Three protons and four neutrons in the 0d5/2 shell with a Gaussian force: bounds on the lowest I = 3/2, T = 1/2 level

Three protons and four neutrons occupy one j = 5/2 orbit, a finite basis of 12 states, as in the simplest model of ²³Na on a ¹⁶O core. In MeV,
H = −2 n₀ − 1.59 n₁ − 1.15 n₂ − 0.95 n₃ − 0.79 n₄ − 1.41 n₅,
where n_J counts the pairs of angular momentum J = 0, …, 5 (isospin 1 for even J, 0 for odd). The pair energies come, scaled and rounded, from an attraction ∝ exp(−r²/μ²) that is the same in all partial waves, with μ = 1 in units of the oscillator length. Bound E, the lowest of the three levels with total spin I = 3/2 and isospin T = 1/2.

Bounds are rounded outwards (lower ones down, upper ones up), and the certificate's collected terms down. Gaps and percentages come from the printed numbers.

⟨H⟩ depends only on the mean n_J ≥ 0, so minimizing it under any conditions that every state obeys bounds E from below. There are 7·6/2 = 21 pairs, so E ≥ 21·(−2) = −42. Written as a sum over pairs, T² fixes Y = n₀ + n₂ + n₄ at T(T + 1)/2 + 3·7·5/8 = 27/2. Likewise I² fixes X = 2 n₁ + 6 n₂ + 12 n₃ + 20 n₄ + 30 n₅ at I(I + 1) + 7·5·j(j + 1) = 15/4 + 1225/4 = 310. These sum rules give −32.44, at n₀ = 37/4, n₄ = 17/4 and n₅ = 15/2.

The square of the rank-k multipole operator (k = 2, …, 5) can't be negative. Recoupled into pairs, it is G_k = 7 + 2 Σ R_k(J) n_J ≥ 0, with R_k(J) = −6(−1)^J{5/2 5/2 J; 5/2 5/2 k} (a 6j symbol). The isovector one (k ≥ 1) is G′_k = 21 + 2 (Σ_(J even) − 3 Σ_(J odd)) R_k(J) n_J ≥ 0. The five holes form pairs too. In a channel of w = 2J + 1 (singlet) or 3(2J + 1) (triplet) states, reordering the operators counts h_J = n_J + w(1 − 2·7/12) ≥ 0 of them, so n₀ ≥ 1/2, n₁ ≥ 1/2, n₂ ≥ 5/2, n₃ ≥ 7/6, n₄ ≥ 9/2 and n₅ ≥ 11/6. The SO(5) quasi-spin Casimir gives n₀ = [(7 − v)(11 − v)/4 + t(t + 1) − 3/4]/6 at seniority v and reduced isospin t. State counting allows (v, t) = (3, 3/2), (3, 1/2) and (5, 1/2), with n₀ = 11/6, 4/3 and 1/2, so n₀ ≤ 11/6.

Of these 16 inequalities the minimum violates nine. Each step imposes the violated one that raises the bound most. Only the closest runners-up are named, and bounds come from the unrounded minima.
1. Imposing n₀ ≤ 11/6 gives E ≥ −27.28, at n₀ = 11/6, n₂ = 445/42, n₄ = 15/14 and n₅ = 15/2. In its place, G₅ (which was −12) would give −28.19, G′₁ (which was −28) would give −29.07 and G₃ (which was −14) would give −29.80.
2. G′₁ = 21 − (70 n₀ − 186 n₁ + 46 n₂ − 66 n₃ − 10 n₄ + 150 n₅)/35 is −199/7 there. Imposing G′₁ ≥ 0 gives E ≥ −26.08, at n₀ = 11/6, n₁ ≈ 2.22, n₂ ≈ 6.15, n₄ ≈ 5.51 and n₅ ≈ 5.28. In its place, n₃ ≥ 7/6 would give −26.20, n₄ ≥ 9/2 would give −26.35 and G₅ (which was −4.3) would give −26.44.
3. Imposing n₃ ≥ 7/6 gives E ≥ −25.41, at n₀ = 11/6, n₁ ≈ 1.47, n₂ ≈ 6.15, n₃ = 7/6, n₄ ≈ 5.51 and n₅ ≈ 4.86.
Now all 16 hold. For a certificate, subtract the conditions with rounded multipliers, collect terms, and give all 21 pairs the lowest coefficient:
H ≥ H − 0.6957 (11/6 − n₀) − 0.04219 G′₁ − 0.5757 h₃ − 0.6361 (Y − 27/2) − 0.02089 (X − 310)
≥ 13.5734 − 1.8561 n₀ − 1.8560 n₁ − 1.8560 n₂ − 1.8560 n₃ − 1.8560 n₄ − 1.8559 n₅
≥ 13.5734 − 21·1.8561 ≥ −25.41.
Leaving out one group at a time, the linear program falls to −26.22 without seniority, to −26.08 without the hole pairs and to −25.62 without the G′_k, and can spare the even-rank G_k or the odd-rank G_k.

Trial states in this sector bound E from above. The best I = 3/2, T = 1/2 vector in 33 determinants (20 ms), with n_J ≈ 1.74, 1.54, 5.52, 1.65, 6.23, 4.31, gives E ≤ −24.85. (A state of greatest G₂ does as well, to two decimals.) The best vector's excess of 0.56 MeV over −25.41 comes from the certificate's terms (multiplier times value in the unrounded state), led by 0.5757·0.479 for h₃ (49%), 0.04219·4.86 for G′₁ (37%) and 0.6957·0.0909 for (11/6 − n₀) (11%). The other 3% is rounding and smaller terms.

For O of the form a†a†a† (T1) or a†a†a (T2), the three-body terms of O†O + OO† ≥ 0 cancel, which leaves 25 matrix conditions on the n_J, of size ≤ 6. Step 3 violates seven, above all T2 at rank 3/2 and isospin 3/2. That one implies 2 n₀ + 110 n₁ + 2 n₂ + 110 n₃ + 46 n₄ − 137 n₅ ≥ 0, where step 3 has −106, and this cut alone gives −25.24. With all 25, a minimum (uncertified) has n_J ≈ 1.83, 1.88, 5.28, 1.20, 6.38, 4.41.
conditions | E ≥ | gap | time
sum rules | −32.44 | 408% | <1 ms
linear program | −25.41 | 30% | 1 ms
+ T1 | −25.33 | 26% | 20 ms
+ T2 | −25.15 | 16% | 40 ms
Gaps to the upper bound are shares of the 1.86 MeV of binding below −22.99, the mean energy of all T = 1/2 states. So −25.15 ≤ E ≤ −24.85 MeV, with the lower bound from the T2 row, whose own certificate isn't printed.

For 7 nucleons and I = 3/2, each isospin has its own value of Y, and so its own two lower bounds and upper bound:
T | levels | linear program | + T1, T2 | E ≤
1/2 | 3 | −25.41 | −25.15 | −24.85
3/2 | 2 | −24.10 | −23.85 | −22.91
This proves that T = 1/2 lies lowest, by at least 1.00 MeV.